Ranking six arrangements of two electrons on charges 1, 1/2, 1/2, 1/2 and 1/2 at R = 3 bohr

Two electrons (three for doublets and quartets) move in the continuum around fixed charges Z = 1, 1/2, 1/2, 1/2 and 1/2. In atomic units Ĥ is the sum of h = −∇²/2 − ΣZ/r for each electron and the Coulomb energies among the electrons and among the centres. With R = 3, the shapes are:
(a) X(1) and X(2) are the poles of a trigonal bipyramid with every edge R, and X(3), X(4) and X(5) go round its equator, with charges (1, 1/2, 1/2, 1/2, 1/2) (C3v)
(b) X(1) and X(2) are the poles of a trigonal bipyramid with every edge R, and X(3), X(4) and X(5) go round its equator, with charges (1/2, 1/2, 1, 1/2, 1/2) (C2v, with X(1) at (0, 2.45, −0.29))
(c) X(2), X(3), X(4) and X(5) go round a square, at a distance R from X(1) at its centre, with charges (1, 1/2, 1/2, 1/2, 1/2) (D4h, in the xy plane, with X(2) at (3.00, 0, 0))
(d) X(2), X(3), X(4) and X(5) go round a square, at a distance R from X(1) at its centre, with charges (1/2, 1, 1/2, 1/2, 1/2) (C2v, in the yz plane)
(e) X(2), X(3), X(4) and X(5) form a regular tetrahedron, at a distance R from X(1) at its centre, with charges (1, 1/2, 1/2, 1/2, 1/2) (Td)
(f) X(2), X(3), X(4) and X(5) form a regular tetrahedron, at a distance R from X(1) at its centre, with charges (1/2, 1, 1/2, 1/2, 1/2) (C3v)
How are their lowest singlets, triplets, doublets and quartets ordered?

Bounds are rounded outwards (lower ones down, upper ones up). Widths come from the printed bounds.

Each shape's own Coulomb energy, and certified bounds on its lowest one-electron levels, are:

shape | centres' energy | lower bounds on the levels of h
(a) | 6·(1/4)/3 + 3·(1/2)/3 + (1/2)/4.899 ≈ 1.102 | 1a₁ −1.1649, 2a₁ −0.9027, 1e −0.7313
(b) | 5·(1/4)/3 + 4·(1/2)/3 + (1/4)/4.899 ≈ 1.134 | 1a₁ −1.2141, 2a₁ −0.8661, 1b₂ −0.7938
(c) | 4·(1/2)/3 + 4·(1/4)/4.243 + 2·(1/4)/6 ≈ 0.986 | 1a₁g −1.1671, 1eu −0.7383, 2a₁g −0.6331
(d) | 3·(1/4)/3 + (1/2)/3 + 2·(1/4)/4.243 + 2·(1/2)/4.243 + (1/4)/6 + (1/2)/6 ≈ 0.895 | 1a₁ −1.0267, 2a₁ −0.8209, 1b₂ −0.6868
(e) | 4·(1/2)/3 + 6·(1/4)/4.899 ≈ 0.973 | 1a₁ −1.1653, 1t₂ −0.7054, 2a₁ −0.6179
(f) | 3·(1/4)/3 + (1/2)/3 + 3·(1/4)/4.899 + 3·(1/2)/4.899 ≈ 0.876 | 1a₁ −1.0141, 2a₁ −0.8159, 1e −0.6448

The electrons' repulsion is positive, so filling those levels gives a lower bound, called bare. Bazley's bound restores part of the repulsion, by the Cauchy–Schwarz inequality 1/r₁₂ ≥ (Q r₁₂ Q)⁻¹ on a set Q of orbital pairs. Correlated Gaussians give the upper bound. If that lies below Bazley's bound ρ on the next level of the same symmetry (or a later one, if several are treated together), their residual, weighted by the inverse kinetic energy, gives a third lower bound (Temple and Lehmann). The lowest singlet has no node and so is totally symmetric, while for other spins the lower bounds are taken over every symmetry and Gaussians are tried in the likeliest. The leading configurations' weights are uncertified. Energies below include the centres' own, unrounded. Each enclosure's width is divided by the difference between the table's highest and lowest upper bounds, and braces group chains of overlapping enclosures.

singlet | lowest found | bare | Bazley | best enclosure | width
(a) | ¹A₁ (1a₁)² 82% | −1.228 | −0.805 | [−0.7951391, −0.7950408] | 0.12%
(b) | ¹A₁ (1a₁)² 85% | −1.294 | −0.834 | [−0.8218349, −0.8217476] | 0.11%
(c) | ¹A₁g (1a₁g)² 83% | −1.349 | −0.851 | [−0.83539999, −0.83539099] | 0.011%
(d) | ¹A₁ (1a₁)² 69% | −1.159 | −0.769 | [−0.7608276, −0.7607694] | 0.073%
(e) | ¹A₁ (1a₁)² 83% | −1.358 | −0.855 | [−0.8408469, −0.8407986] | 0.060%
(f) | ¹A₁ (1a₁)² 70% | −1.153 | −0.770 | [−0.761168, −0.760995] | 0.22%

So (e) < (c) < (b) < (a) < (f) < (d), with (e) the lowest of these by at least 0.00539861. Of 15 comparisons with the upper bounds, the bare bounds settle 0, Bazley's 13 and the best 15. Without the centres' energy the order is (b) < (a) < (c) < (e) < (d) < (f).

triplet | lowest found | bare | Bazley | best enclosure | width
(a) | ³A₁ 1a₁ 2a₁ 96% | −0.966 | −0.682 | [−0.6785394, −0.6784508] | 0.096%
(b) | ³A₁ 1a₁ 2a₁ 96% | −0.946 | −0.637 | [−0.633039, −0.632868] | 0.19%
(c) | ³Eu 1a₁g 1eu 94% | −0.920 | −0.629 | [−0.6247111, −0.6246413] | 0.076%
(d) | ³A₁ 1a₁ 2a₁ 94% | −0.953 | −0.700 | [−0.6952067, −0.6951670] | 0.043%
(e) | ³T₂ 1a₁ 1t₂ 94% | −0.898 | −0.606 | [−0.6033463, −0.6032872] | 0.064%
(f) | ³A₁ 1a₁ 2a₁ 95% | −0.955 | −0.699 | [−0.6943942, −0.6943268] | 0.073%

So (d) < (f) < (a) < (b) < (c) < (e), with (d) the lowest of these by at least 0.0007728. Of 15 comparisons with the upper bounds, the bare bounds settle 0, Bazley's 14 and the best 15. Without the centres' energy the order is (a) < (b) < (c) < (d) < (e) < (f).

doublet | lowest found | bare | Bazley | best enclosure | width
(a) | ²A₁ | −2.131 | −1.093 | [−1.093, −1.073] | 32%
(b) | ²A₁ | −2.160 | −1.060 | [−1.060, −1.038] | 35%
(d) | ²A₁ | −1.980 | −1.041 | [−1.041, −1.022] | 30%
(f) | ²A₁ | −1.969 | −1.029 | [−1.029, −1.010] | 30%

No doublet was enclosed for (c) or (e). For the others (a) < {(b), (d), (f)}, with (a) the lowest of these by at least 0.013. Within braces, (b) lies below (f). Of 6 comparisons with the upper bounds, the bare bounds settle 0, Bazley's 4 and the best 4. Without the centres' energy the order is {(a), (b)} < (d) < (f).

quartet | lowest found | bare | Bazley | best enclosure | width
(b) | ⁴B₂ | −1.740 | −0.887 | [−0.887, −0.8781] | 8.6%
(c) | ⁴A₂g | −1.658 | −0.865 | [−0.865, −0.8573] | 7.4%
(d) | ⁴B₂ | −1.640 | −0.928 | [−0.928, −0.9199] | 7.8%
(e) | ⁴T₁ | −1.604 | −0.822 | [−0.822, −0.8160] | 5.8%

No quartet was enclosed for (a) or (f). For the others (d) < (b) < (c) < (e), with (d) the lowest of these by at least 0.0329. Of 6 comparisons with the upper bounds, the bare bounds settle 0, Bazley's 6 and the best 6. Without the centres' energy the order is (b) < (c) < (d) < (e).